An acceptor in a spherical valence band without spin–orbit coupling under uniaxial strain

The Luttinger parameters are γ₁ = 1 and γ₂ = γ₃ = −0.1. With spin-1 matrices J, in effective atomic units, H = 0.3p² + 0.3(p·J)² − J_z² − 1/r. Enclose E, the lowest level with F_z = L_z + J_z = 1 and odd parity, in the 3D continuum.

Bounds are rounded outwards (lower ones down, upper ones up). Gaps and percentages come from the printed numbers.

The bands' inverse masses are 1.2 and 0.6. At p = 0 the states J_z = 1, 0, −1 have energies −1, 0 and −1, so the lowest edge is E₀ = −1. The kinetic energy is ½p·Gp for a 9×9 matrix G, whose symmetric choice has eigenvalues 0, 0.9 (×5) and 1.5 (×3). The momenta commute, so 0.3iε_abc J_c can be added to G_ab for free, which makes them 0.6 (×6) and 1.8 (×3).

The kinetic energy is at least 0.3p², and the sector's lowest Coulomb level has n = 2, so E ≥ −1/(2·0.6·2²) − 1 ≥ −1.2084. From above, the trial function r e^(−λr) with nℓ, m, spin = 2p, 0, 1 has ⟨H⟩ = 0.54λ² − 0.5λ − 1, and λ = 0.46 gives E ≤ −1.1157.

To prove E ≥ ε, show that H − ε has no negative eigenvalue. For a share t of the kinetic energy, write H − ε = [t(p² + λ²)/2 − 1/r] + W. The bracket is diagonal in the Sturmians, which are Coulomb functions with the common exponent λ and ⟨1/r⟩ = 1. Its entries are tλn − 1, with n = radial nodes + ℓ + 1, so only the first few are negative. W is a sum of squares ‖Xψ‖². Projecting each Xψ on a few Sturmians can only lower it, and leaves a finite matrix (Bazley–Fox).

Take t = 0.59, λ = 0.72 and ε = −1.153, so that W = ½p·(G − 0.59)p + diag(0.000072, 1.000072, 0.000072). Drop the last term, which is positive. Let c₁ to c₉ be ψ's coefficients on (nℓ, m, spin) = (2p, 1, 0), (2p, 0, 1), (3p, 1, 0), (3p, 0, 1), (4p, 1, 0), (4p, 0, 1), (4f, 2, −1), (4f, 1, 0), (4f, 0, 1). The bracket is nonnegative on all others, and on these it gives
  −0.1504c₁² − 0.1504c₂² + 0.2744c₃² + 0.2744c₄² + 0.6992c₅² + 0.6992c₆² + 0.6992c₇² + 0.6992c₈² + 0.6992c₉².
Projected on n ≤ 3, the term in p·(G − t)p adds
  0.3184(c₁ − 0.3015c₂ + 0.2299c₃ − 0.2261c₄ − 0.1708c₅ − 0.04767c₆ − 0.3917c₇ + 0.3503c₈ − 0.2145c₉)²
  + 0.2895(c₂ − 0.1725c₃ + 0.1779c₄ − 0.1091c₅ − 0.2037c₆ − (45√3/139)c₇ + 0.5015c₈ − 0.3071c₉)²
  + 0.1942(c₃ − 0.9815c₄ + (√10/5)c₅ − 0.6207c₆ + 0.003466c₇ − 0.003100c₈ + 0.001898c₉)²
  + 0.007121(c₄ + (√10/5)c₆ + (4√3/37)c₇ − (8√15/185)c₈ + (6√10/185)c₉)²
  + 0.1098(c₅ − (60/61)c₆)²
  + 0.003570(c₆)²
  + 0.1893(c₇ + 0.4069c₈ − 1.030c₉)²
  + 0.01318(c₈ − 0.8142c₉)²
  + 0.01285(c₉)².
The sum has the diagonal 0.168, 0.168, 0.494, 0.494, 0.899, 0.899, 1.03, 0.856, 0.964. Eliminating c₉ down to c₁ gives the pivots 0.964, 0.830, 1.01, 0.896, 0.861, 0.470, 0.391, 0.115, 0.0075. With no negative pivots, E ≥ −1.153.

Now every square is projected on n ≤ N + 1 and ℓ ≤ max ℓ + 1. The upper bound is Rayleigh–Ritz's on n ≤ N, with its own λ, and both are checked in interval arithmetic.
N | max ℓ | functions | λ | t | lower | upper | gap/binding | seconds, given λ
2 | 1 | 2 | 0.65 | 0.59 | −1.1257 | −1.1157 | 0.083 | 0.05
3 | 2 | 4 | 0.65 | 0.58 | −1.1231 | −1.1160 | 0.059 | 0.05
4 | 3 | 9 | 0.65 | 0.57 | −1.12150 | −1.12061 | 0.0074 | 0.04
6 | 5 | 22 | 0.8 | 0.37 | −1.121105 | −1.120983 | 0.0010 | 0.05
8 | 6 | 38 | 1 | 0.24 | −1.121051 | −1.1210317 | 1.6e-4 | 0.06
11 | 7 | 74 | 1 | 0.24 | −1.1210405 | −1.12103699 | 2.9e-5 | 0.05
15 | 8 | 118 | 1.2 | 0.16 | −1.12103806 | −1.12103762 | 3.6e-6 | 0.09
21 | 9 | 220 | 1.5 | 0.1 | −1.121037723 | −1.121037688 | 2.9e-7 | 0.1
The binding energy obeys 0.121037688 ≤ E₀ − E ≤ 0.121037723, and relative gaps use its lower end. The earlier lower bounds fall short of the best upper one by 72% (heaviest mass) and 26% (the worked projection).

Keeping only the lowest angular momenta, at N = 11 and the same λ, with t searched afresh:
max ℓ | its weight in ψ at N = 21 (uncertified) | lower | upper
1 | 0.96545 | −1.1282 | −1.1160
3 | 0.03411 | −1.12117 | −1.12092
5 | 4.4e-4 | −1.1210421 | −1.1210354

The best Ritz function's moments (uncertified), with the first trial's in brackets, are ⟨1/r⟩ ≈ 0.244 (0.230), ⟨r⟩ ≈ 5.15 (5.43), ⟨p²⟩ ≈ 0.252 (0.212), ⟨J_z⟩ ≈ 0.950 (1.00) and ⟨J_z²⟩ ≈ 0.999 (1.00).

Varying the coefficient of J_z²:
coefficient of J_z² | E₀ | binding at least | at most
0 | 0 | 0.14826 | 0.14827
−0.5 | −0.5 | 0.12212 | 0.12213
−1 | −1 | 0.12103 | 0.12104
−2 | −2 | 0.12043 | 0.12044
−4 | −4 | 0.12011 | 0.12012

The sector's lowest level of H + gJ_z² is concave in g, and its slope is the mean ⟨J_z²⟩. So the chords between lower bounds at ±g and E ≤ −1.121037688 enclose that mean.
g | lower at g | lower at −g | mean ≥ | ≤
0.3 | −0.821517452 | −1.420767439 | 0.99840 | 0.99910
0.03 | −1.091073256 | −1.151004118 | 0.998814 | 0.998881
0.003 | −1.118041187 | −1.124034279 | 0.998833 | 0.998864